Ising model on the cubic lattice of linked octahedra, with J₁, J₂, J₃, W and h

The infinite cubic lattice of linked octahedra consists of the integer points (x, y, z) with exactly two coordinates divisible by 3, with metric R² = x² + y² + z². Each site has a spin σ = ±1, and H = Σ J σᵢσⱼ + Σ W σᵢσⱼσₖ − Σ h σᵢ, counting each pair once, with couplings labelled by symmetry class. W acts on every image of the triangle (1,0,0), (2,0,0), (0,1,0) (4 per site).

class | R² | example | pairs per site
1 | 1 | (1,0,0) to (2,0,0) | 1/2
2 | 2 | (1,0,0) to (0,1,0) | 2
3 | 4 | (−1,0,0) to (1,0,0) | 1/2

Bound the ground-state energy per site, E₀, for (J₁, J₂, J₃, W, h) = (4, 2, −1, −1, 1), (5, 3, 1, 2, 12) and (4, 3, 2, 1, 1).

With spatial averages M = ⟨σ⟩, C = ⟨σᵢσⱼ⟩ and T = ⟨σᵢσⱼσₖ⟩, the energy per site is E = (1/2)J₁C₁ + 2J₂C₂ + (1/2)J₃C₃ + 4WT − hM. An inequality that holds in every state of a small cluster can be averaged over all the cluster's symmetry images. That makes it a linear constraint on these moments in any configuration, periodic or not. Below, a, b, c, … are the values on a cluster's sites, in order, and brackets give the classes of their pairs. Each step adds a constraint that the last optimum violates, and minimizes E again. The steps were picked from a wider search, with the final certificate known.

For (4, 2, −1, −1, 1), E = −M + 2C₁ + 4C₂ − (1/2)C₃ − 4T. Term by term, E ≥ −23/2 at the moments (M, C₁, C₂, C₃, T) = (1, −1, −1, 1, 1).
On the pair a (1,0,0), b (2,0,0) [in class 1], L₁ = ⟨(1−a)(1−b)⟩ = 1 − 2M + C₁ ≥ 0. It was −2 at the last optimum; now linear programming gives E ≥ −21/2 at (0, −1, −1, 1, 1).
On the equilateral triangle a (1,0,0), b (0,1,0), c (0,0,1) [all pairs in class 2], ⟨(a+b+c)²⟩ = 3 + 6C₂ ≥ 1, as the sum is odd, so L₂ = 1 + 3C₂ ≥ 0. It was −2; now E ≥ −47/6 at (0, −1, −1/3, 1, 1).
On (1,0,0), (2,0,0), (0,1,0) [ab in class 1; abc in T], ⟨(1−a)(1−b)(1−c) + (1+a)(1+b)(1−c)⟩ = 2 − 2M + 2C₁ − 2T, so L₃ = 1 − M + C₁ − T ≥ 0. It was −1; now E ≥ −41/6 at (−1, −1, −1/3, 1, 1).
On the sites of L₁, L₄ = ⟨(1+a)(1+b)⟩ = 1 + 2M + C₁ ≥ 0. It was −2; now E ≥ −37/6 at (−1/3, −1/3, −1/3, 1, 1).
On the tetrahedron a (1,0,0), b (2,0,0), c (0,1,0), d (0,0,1), add these lines, whose means follow the arrows:
  cd → C₂
  −(abc + abd) → −2T
Over 2⁴ states the least sum is −1, so L₅ = 1 + C₂ − 2T ≥ 0. It was −4/3; now E ≥ −83/18 at (−1/9, −7/9, −1/3, 1, 1/3).
The certificate is E + 83/18 = (17/18)L₂ + (5/3)L₃ + (1/3)L₄ + (7/6)L₅ + (1/2)(1 − C₃), in which no term is negative. From above, a search of periodic cells suggests σ = +1 only at (0,0,−1), (0,3,−1), (0,−1,0), (3,−1,0), (2,0,0), (4,0,0), (0,1,0), (3,1,0), (2,3,0), (4,3,0), (0,0,1), (0,3,1), (3,3,2), (0,−1,3), (3,−1,3), (2,0,3), (4,0,3), (0,1,3), (3,1,3), (−1,3,3), (1,3,3), (3,3,4), with periods (6,0,0), (0,6,0), (0,0,6) (48-site cell). Per cell 22 of 24, 64 of 96 and 0 of 24 pairs are antiparallel, and the moments are (−1/12, −5/6, −1/3, 1, 1/4), so −83/18 ≤ E₀ ≤ −53/12. The gap, (7/6)·(1/6) = 7/36, comes from L₅ = 1/6. The search did not close it.
Relative to the ordering energy (a uniformly random configuration’s energy minus this one’s), 53/12, the gap went 160%, 138%, 77%, 55%, 40%, 4.4%, and dropping one constraint widens it to 47% (L₂), 17% (L₃), 9.4% (L₄) or 40% (L₅). The simpler choice of σ = −1 only where x + 3y + z ≡ 0, 1, 5 mod 6 (12-site cell) has moments (0, −1, −1/3, 1, 0), so the certificate's nonzero term is L₅ = 2/3, and it lies (7/6)·(2/3) = 7/9 above the lower bound.

For (5, 3, 1, 2, 12), E = −12M + (5/2)C₁ + 6C₂ + (1/2)C₃ + 8T. With L₁ to L₅, E ≥ −20 at (1, 1, −1/3, −1, −1).
On (1,0,0), (0,1,0) [in class 2], L₆ = ⟨(1−a)(1−b)⟩ = 1 − 2M + C₂ ≥ 0. It was −4/3; now E ≥ −46/3 at (1/3, −1/3, −1/3, −1, −1).
On (−1,0,0), (1,0,0) [in class 3], L₇ = ⟨(1−a)(1−b)⟩ = 1 − 2M + C₃ ≥ 0. It was −2/3; now E ≥ −15 at (1/3, −1/3, −1/3, −1/3, −1).
On the tetrahedron a (−1,0,0), b (1,0,0), c (0,1,0), d (0,0,1) [ac, ad, bc, bd, cd in class 2; ab in 3], ⟨(a+b+c+d−1)²⟩ = 5 − 8M + 10C₂ + 2C₃ ≥ 1, so L₈ = 2 − 4M + 5C₂ + C₃ ≥ 0. It was −4/3; now E ≥ −43/3 at (1/3, −1/3, −1/3, 1, −1).
On the sites of L₅, add:
  cd → C₂
  abc + abd → 2T
Over 2⁴ states the least sum is −1, so L₉ = 1 + C₂ + 2T ≥ 0. It was −4/3; now E ≥ −11 at (1, 1, 1, 1, −1).
On the sites of L₃, ⟨(1−a)(1+b)(1−c) + (1+a)(1−b)(1−c)⟩ = 2 − 2M − 2C₁ + 2T, so L₁₀ = 1 − M − C₁ + T ≥ 0. It was −2; now E ≥ −10 at (1/2, 0, 0, 0, −1/2).
On a (0,−1,0), b (1,0,0), c (2,0,0), d (0,1,0), e (0,0,1), add:
  −(a + d + e) → −3M
  −bc → −C₁
  ae + de → 2C₂
  ad → C₃
  abc + bcd + bce → 3T
Over 2⁵ states the least sum is −2, so L₁₁ = 2 − 3M − C₁ + 2C₂ + C₃ + 3T ≥ 0. It was −1; now E ≥ −19/2 at (1/2, 0, 0, 1, −1/2).
The certificate is E + 19/2 = (13/4)L₁ + (15/8)L₆ + (25/8)L₉ + (1/4)L₁₀ + (1/2)L₁₁. Take σ = −1 only at (0,0,−1), (3,1,0), (1,3,0), (0,0,1), (2,0,3), (0,2,3), with periods (3,3,3), (3,−3,3), (−3,3,3) (24-site cell). Per cell 6 of 12, 24 of 48 and 0 of 12 pairs are antiparallel, which matches the optimum, so E₀ = −19/2.
Relative to the ordering energy, 19/2, the gap went 111%, 61%, 58%, 51%, 16%, 5.3%, 0, and dropping one constraint reopens it to 68% (L₁), 3.0% (L₆), 31% (L₉) or 5.3% (L₁₁). Dropping just L₁₀ costs nothing. For general couplings the multipliers are (J₁ − 4J₂ + 4W + h)/4 on L₁, (12J₂ + h − J₁ − 4J₃ − 12W)/8 on L₆, (J₁ + 4J₂ − 4J₃ + 12W − h)/8 on L₉, (4W + h − J₁ − 4J₂ − 2J₃)/4 on L₁₀ and J₃/2 on L₁₁. Varying J₂ alone, the proof holds for 7/4 ≤ J₂ ≤ 13/4.

For (4, 3, 2, 1, 1), E = −M + 2C₁ + 6C₂ + C₃ + 4T. With L₁ to L₁₁, E ≥ −29/5 at (0, −1, −1/5, −1, −2/5).
On (−1,0,0), (1,0,0), (0,1,0) [ac, bc in 2; ab in 3], (a+b+c)² ≥ 1 gives L₁₂ = 1 + 2C₂ + C₃ ≥ 0. It was −2/5; now E ≥ −17/3 at (0, −1, −1/3, −1/3, −1/3).
On the sites of L₃, ⟨(1−a)(1−b)(1+c) + (1+a)(1+b)(1+c)⟩ = 2 + 2M + 2C₁ + 2T, so L₁₃ = 1 + M + C₁ + T ≥ 0. It was −1/3; now E ≥ −5 at (0, −2/3, −1/3, −1/3, −1/3).
On the regular octahedron a (0,0,−1), b (0,−1,0), c (−1,0,0), d (1,0,0), e (0,1,0), f (0,0,1) [ab, ac, ad, ae, bc, bd, bf, ce, cf, de, df, ef in 2; af, be, cd in 3], ⟨(a+b+c+d+e+f−1)²⟩ = 7 − 12M + 24C₂ + 6C₃ ≥ 1, so L₁₄ = 1 − 2M + 4C₂ + C₃ ≥ 0. It was −2/3; now E ≥ −40/9 at (1/9, −7/9, −1/3, 5/9, −1/3).
On a (0,0,−1), b (1,0,0), c (2,0,0), d (0,1,0), e (0,2,0), f (0,0,1), add:
  a + f → 2M
  bc + de → 2C₁
  ab + ad + bd + bf + df → 5C₂
  af → C₃
  abc + ade + bcd + bcf + bde + def → 6T
Over 2⁶ states the least sum is −4, so L₁₅ = 4 + 2M + 2C₁ + 5C₂ + C₃ + 6T ≥ 0. It was −4/9; now E ≥ −25/6 at (1/6, −2/3, −1/3, 2/3, −1/3).
The certificate is E + 25/6 = (3/4)L₁ + (5/12)L₂ + (1/8)L₉ + (3/8)L₁₄ + (5/8)L₁₅. Take σ = −1 only at (1,0,−3), (0,0,−1), (0,−1,0), (0,2,0), (0,0,1), (0,3,1), (0,−1,3), (2,0,3), (0,1,3), (0,0,5), with periods (3,3,0), (3,−3,0), (3,0,6) (24-site cell). Per cell 10 of 12, 32 of 48 and 2 of 12 pairs are antiparallel, which matches the optimum, so E₀ = −25/6.
Relative to the ordering energy, 25/6, the gap went 39%, 36%, 20%, 6.7%, 0, and dropping one constraint reopens it to 12% (L₁), 3.6% (L₂), 1.3% (L₉), 4.0% (L₁₄) or 6.7% (L₁₅). As C₁ = −2/3 + (1/2)L₁ + (1/6)L₂ − (3/4)L₉ − (1/4)L₁₄ + (1/4)L₁₅, any configuration within ε of E₀ has −2/3 − 6ε ≤ C₁ ≤ −2/3 + (2/3)ε.

The searches whose results were kept took 2 s.